Density-matrix bounds for H₃S⁺ as the S–H1 bond stretches, (8e, 7o)

The model geometry is C3v, with these bond lengths in Å: each S–H 1.36. Angle: H1–S–H2 95°. From there S–H1 is set to r = 1.2, 1.36, 1.6, 2, 2.3, 2.7 and 3.4 Å, the pieces moving rigidly. At each point H is the Coulomb Hamiltonian of 8 electrons in the 7 natural orbitals of a ¹A′ CASSCF/def2-SVP solution, with 5 inner orbitals (4 a′, 1 a″) kept full. This finite model is defined by its integrals in double precision, and its lower bounds say nothing about the continuum.

Orbitals at 1.36 Å (Cs labels; main atomic weights):
1 (a′): on S; S 3s 80%, H 1s 14%
2 (a′): σ(S–H); S 3p 76%, H 1s 23%
3 (a′): σ(S–H1); S 3p 55%, H1 1s 28%
4 (a″): σ(S–H2, S–H3); S 3p 55%, H2/H3 1s 42%
5 (a′): σ*(S–H1); S 3p 43%, H1 1s 35%
6 (a″): σ*(S–H2, S–H3); H2/H3 1s 53%, S 3p 43%
7 (a′): σ*(S–H); H 1s 54%, S 3s 19%

E(r) is H's lowest singlet eigenvalue, in millihartree (mEh) from −398.846 hartree. The correlation energy will mean its depth below the restricted Hartree–Fock solution of H that is reached from Φ, the closed-shell determinant of these orbitals with most weight in that state. How do the lower bounds hold up along this path, and do MP2 or coupled cluster fall below them?

Energy bounds are rounded outwards (lower ones down, upper ones up), and MP2, CCSD and CCSD(T) energies towards E. The bounds' gaps, and the percentages that follow, come from the printed numbers.

⟨H⟩ is linear in the one- and two-electron density matrices (the moments), so its minimum under conditions that every state obeys is a lower bound, here certified in interval arithmetic. The minimizing moments are called the optimum. With annihilators a, occupations n = a†a and their total N, ⟨B†B⟩ ≥ 0 for any linear combination B of monomials aa (D), a†a† (Q) or a†a (G). For aaa (T1) or a†aa (T2), the three-electron terms cancel in ⟨B†B + BB†⟩ ≥ 0. The moments are spin-invariant, and obey the sum rules ⟨X(N − 8)⟩ = ⟨XS_z⟩ = 0 for X = 1 or a†a.

Full CI gives the trial state Ψ (¹A′), which is numerically exact, so the gaps below are the lower bounds' own slack.
r | natural occupations | weight of Φ | correlation energy | E ≤
1.2 Å | 1.99 1.98 1.98 1.97 0.03 0.03 0.02 | 0.96 | 52.2 | −38.541
1.36 Å | 1.99 1.98 1.97 1.97 0.03 0.03 0.02 | 0.96 | 55.6 | −56.056
1.6 Å | 1.99 1.98 1.97 1.95 0.05 0.03 0.02 | 0.95 | 62.6 | −40.332
2 Å | 1.99 1.98 1.97 1.87 0.13 0.03 0.02 | 0.91 | 78.4 | 9.874
2.3 Å | 1.99 1.98 1.97 1.77 0.23 0.03 0.02 | 0.86 | 93.5 | 40.525
2.7 Å | 1.99 1.98 1.97 1.57 0.43 0.03 0.03 | 0.76 | 117 | 65.773
3.4 Å | 1.99 1.98 1.97 1.24 0.76 0.03 0.03 | 0.60 | 157 | 80.575

Lower bounds, with each gap as a share of the correlation energy:
r | DQ | DQG | DQG+T1 | DQG+T1+T2
1.2 Å | −90.8 (100%) | −46.12 (15%) | −41.00 (4.7%) | −38.600 (0.11%)
1.36 Å | −116.1 (108%) | −63.41 (13%) | −58.31 (4.1%) | −56.116 (0.11%)
1.6 Å | −114.2 (118%) | −47.80 (12%) | −42.69 (3.8%) | −40.404 (0.12%)
2 Å | −74.8 (108%) | 1.59 (11%) | 7.10 (3.5%) | 9.776 (0.13%)
2.3 Å | −48.0 (95%) | 31.70 (9.4%) | 37.51 (3.2%) | 40.412 (0.12%)
2.7 Å | −26.8 (79%) | 56.58 (7.9%) | 62.60 (2.7%) | 65.640 (0.11%)
3.4 Å | −16.6 (62%) | 71.43 (5.8%) | 77.47 (2.0%) | 80.467 (0.069%)
mean seconds | 0.05 | 0.08 | 0.2 | 1.3

Next is the DQG optimum, uncertified. An eigenvalue is the least value of a condition's mean square over B with coefficients of norm 1 (– if above −10⁻⁵).
r | DQG gap | largest difference from Ψ's occupations | T1 eigenvalue | T2 eigenvalue | gap closed by T1
1.2 Å | 7.579 | 0.0056 | −0.0059 | −0.0080 | 68%
1.36 Å | 7.354 | 0.0052 | −0.0053 | −0.0077 | 69%
1.6 Å | 7.468 | 0.0078 | −0.0059 | −0.0083 | 68%
2 Å | 8.284 | 0.012 | −0.0077 | −0.011 | 67%
2.3 Å | 8.825 | 0.012 | −0.0083 | −0.011 | 66%
2.7 Å | 9.193 | 0.0099 | −0.0085 | −0.011 | 65%
3.4 Å | 9.145 | 0.015 | −0.0088 | −0.012 | 66%

At 1.36 Å, Ψ has the leading weights |2222000⟩ 0.960, |2202200⟩ 0.0059, |2220020⟩ 0.0059 (digits are occupations of that point's natural orbitals, in order). The DQG optimum violates T2, for example on orbitals 1 [on S], 2 [σ(S–H)] and 7 [σ*(S–H)]. Take B₁ = a†₂↓a₇↓a₁↑ and B₂ = a†₁↓a₇↓a₁↑ (braces are anticommutators).
rounded mean of | Ψ | DQG
{B₁†, B₁} = n₁↑(1−n₂↓)n₇↓ + (1−n₁↑)n₂↓(1−n₇↓) = n₂↓ − n₁↑n₂↓ + n₁↑n₇↓ − n₂↓n₇↓ | 0.0051 | 0.0060
{B₂†, B₂} = n₁↑(1−n₁↓)n₇↓ + (1−n₁↑)n₁↓(1−n₇↓) | 0.0015 | 0.0013
{B₁†, B₂} = −[n₁↑n₇↓ − (1−n₁↑)(1−n₇↓)]a†₁↓a₂↓ = (1 − n₁↑ − n₇↓)a†₁↓a₂↓ | −0.0022 | −0.0036
In the last column the cross term's size exceeds the Cauchy–Schwarz limit √(0.0060×0.0013) = 0.0028. For B = B₁ + 2B₂, ⟨B†B + BB†⟩ = 0.0060 + 4×0.0013 − 4×0.0036 = −0.0032, against 0.0023 in Ψ. Alone, this 2×2 block gives E ≥ −63.34, closing 1.0% of the gap.

That optimum also violates T1, for example on orbitals 1 [on S], 2 [σ(S–H)], 3 [σ(S–H1)], 5 [σ*(S–H1)] and 7 [σ*(S–H)]. Take B₁ = a₇↓a₃↑a₁↑, B₂ = a₅↓a₃↑a₂↑ and B₃ = a₇↓a₃↑a₂↑.
rounded mean of | Ψ | DQG
{B₁†, B₁} = n₁↑n₃↑n₇↓ + (1−n₁↑)(1−n₃↑)(1−n₇↓) = 1 − n₁↑ − n₃↑ − n₇↓ + n₁↑n₃↑ + n₁↑n₇↓ + n₃↑n₇↓ | 0.0062 | 0.0050
{B₂†, B₂} = n₂↑n₃↑n₅↓ + (1−n₂↑)(1−n₃↑)(1−n₅↓) | 0.0033 | 0.0032
{B₃†, B₃} = n₂↑n₃↑n₇↓ + (1−n₂↑)(1−n₃↑)(1−n₇↓) | 0.0035 | 0.0014
{B₁†, B₂} = [n₃↑ + (1−n₃↑)]a†₁↑a†₇↓a₅↓a₂↑ = a†₁↑a†₇↓a₅↓a₂↑ | 0.0000 | 0.0000
{B₁†, B₃} = [n₃↑n₇↓ − (1−n₃↑)(1−n₇↓)]a†₁↑a₂↑ = −(1 − n₃↑ − n₇↓)a†₁↑a₂↑ | 0.0015 | 0.0029
{B₂†, B₃} = [n₂↑n₃↑ − (1−n₂↑)(1−n₃↑)]a†₅↓a₇↓ = −(1 − n₂↑ − n₃↑)a†₅↓a₇↓ | −0.0022 | −0.0021
For B = B₁ − B₂ − 2B₃, the last column gives ⟨B†B + BB†⟩ = 0.0050 + 0.0032 + 4×0.0014 − 2×0.0000 − 4×0.0029 − 4×0.0021 = −0.0062, against 0.0087 in Ψ. Alone, this 3×3 block gives E ≥ −63.38, closing 0.4% of the gap.

At 2.7 Å, where the DQG gap is largest in mEh, Ψ has the leading weights |2222000⟩ 0.762, |2220200⟩ 0.206, |2112011⟩ 0.0078. The DQG optimum violates T1, for example on orbitals 1 [on S], 2, 3 [σ(S–H2, S–H3)] and 6, 7 [σ*(S–H2, S–H3)]. Take B₁ = a₆↓a₂↑a₁↑ and B₂ = a₇↓a₃↑a₁↑.
rounded mean of | Ψ | DQG
{B₁†, B₁} = n₁↑n₂↑n₆↓ + (1−n₁↑)(1−n₂↑)(1−n₆↓) = 1 − n₁↑ − n₂↑ − n₆↓ + n₁↑n₂↑ + n₁↑n₆↓ + n₂↑n₆↓ | 0.0092 | 0.0073
{B₂†, B₂} = n₁↑n₃↑n₇↓ + (1−n₁↑)(1−n₃↑)(1−n₇↓) | 0.0062 | 0.0036
{B₁†, B₂} = [n₁↑ + (1−n₁↑)]a†₂↑a†₆↓a₇↓a₃↑ = a†₂↑a†₆↓a₇↓a₃↑ | −0.0067 | −0.0069
In the last column the cross term's size exceeds the Cauchy–Schwarz limit √(0.0073×0.0036) = 0.0051. For B = B₁ + B₂, ⟨B†B + BB†⟩ = 0.0073 + 0.0036 − 2×0.0069 = −0.0029, against 0.0020 in Ψ. Alone, this 2×2 block gives E ≥ 56.92, closing 3.7% of the gap.

That optimum also violates T2, for example on orbitals 2, 3 [σ(S–H2, S–H3)] and 6, 7 [σ*(S–H2, S–H3)]. Take B₁ = a†₇↓a₆↑a₂↓ and B₂ = a†₆↓a₆↑a₃↓.
rounded mean of | Ψ | DQG
{B₁†, B₁} = n₂↓n₆↑(1−n₇↓) + (1−n₂↓)(1−n₆↑)n₇↓ = n₇↓ + n₂↓n₆↑ − n₂↓n₇↓ − n₆↑n₇↓ | 0.0109 | 0.0098
{B₂†, B₂} = n₃↓n₆↑(1−n₆↓) + (1−n₃↓)(1−n₆↑)n₆↓ | 0.0056 | 0.0024
{B₁†, B₂} = −[n₆↑ + (1−n₆↑)]a†₂↓a†₆↓a₇↓a₃↓ = −a†₂↓a†₆↓a₇↓a₃↓ | 0.0066 | 0.0070
In the last column the cross term's size exceeds the Cauchy–Schwarz limit √(0.0098×0.0024) = 0.0048. For B = B₁ − 2B₂, ⟨B†B + BB†⟩ = 0.0098 + 4×0.0024 − 4×0.0070 = −0.0086, against 0.0069 in Ψ. Alone, this 2×2 block gives E ≥ 56.71, closing 1.4% of the gap.

At 3.4 Å, Ψ has the leading weights |2222000⟩ 0.599, |2220200⟩ 0.369, |2112011⟩ 0.0061. The DQG optimum violates T1, for example on orbitals 1 [on S], 2, 3 [σ(S–H2, S–H3)] and 6, 7 [σ*(S–H2, S–H3)]. Take B₁ = a₇↑a₂↑a₁↓ and B₂ = a₆↑a₃↑a₁↓.
rounded mean of | Ψ | DQG
{B₁†, B₁} = n₁↓n₂↑n₇↑ + (1−n₁↓)(1−n₂↑)(1−n₇↑) = 1 − n₁↓ − n₂↑ − n₇↑ + n₁↓n₂↑ + n₁↓n₇↑ + n₂↑n₇↑ | 0.0062 | 0.0054
{B₂†, B₂} = n₁↓n₃↑n₆↑ + (1−n₁↓)(1−n₃↑)(1−n₆↑) | 0.0067 | 0.0007
{B₁†, B₂} = [n₁↓ + (1−n₁↓)]a†₂↑a†₇↑a₆↑a₃↑ = a†₂↑a†₇↑a₆↑a₃↑ | 0.0052 | 0.0048
In the last column the cross term's size exceeds the Cauchy–Schwarz limit √(0.0054×0.0007) = 0.0019. For B = B₁ − B₂, ⟨B†B + BB†⟩ = 0.0054 + 0.0007 − 2×0.0048 = −0.0035, against 0.0025 in Ψ. Alone, this 2×2 block, the better of two tried, gives E ≥ 71.63, closing 2.2% of the gap.

MP2, CCSD (iterated from the CISD amplitudes) and CCSD(T) are floating-point values for the same H, on the restricted Hartree–Fock solution that Φ relaxes to. A value below a lower bound is marked with the first rung that shows it. Unmarked values lie above E.
r | HOMO–LUMO gap (hartree) | MP2 | CCSD | CCSD(T)
1.2 Å | 0.84 | −21.4 | −38.375 | −38.491
1.36 Å | 0.84 | −37.5 | −55.902 | −56.009
1.6 Å | 0.73 | −18.7 | −40.171 | −40.281
2 Å | 0.53 | 39.8 | 10.071 | 9.933
2.3 Å | 0.42 | 79.1 | 40.76 | 40.554
2.7 Å | 0.31 | 118.2 | 66.09 | 65.50 < DQG+T1+T2
3.4 Å | 0.20 | 152.9 | 80.85 | 77.1 < DQG+T1
CCSD(T) is below this H's exact energy at 2.7 Å and 3.4 Å, at 3.4 Å by at least 80.467 − 77.1 = 3.367 mEh (2.1% of the correlation energy).

One point's lower bound and another's upper bound enclose E(3.4 Å) − E(1.36 Å), which the trial energies put at 136.631.
conditions | at least | at most | width over that
DQG | 71.43 − (−56.056) = 127.486 | 80.575 − (−63.41) = 143.985 | 12%
DQG+T1 | 77.47 − (−56.056) = 133.526 | 80.575 − (−58.31) = 138.885 | 3.9%
DQG+T1+T2 | 80.467 − (−56.056) = 136.523 | 80.575 − (−56.116) = 136.691 | 0.12%
DQG proves that 1.36 Å is the lowest of these points in this orbital space, whereas DQ cannot rule out 1.2 Å, 1.6 Å or 2 Å.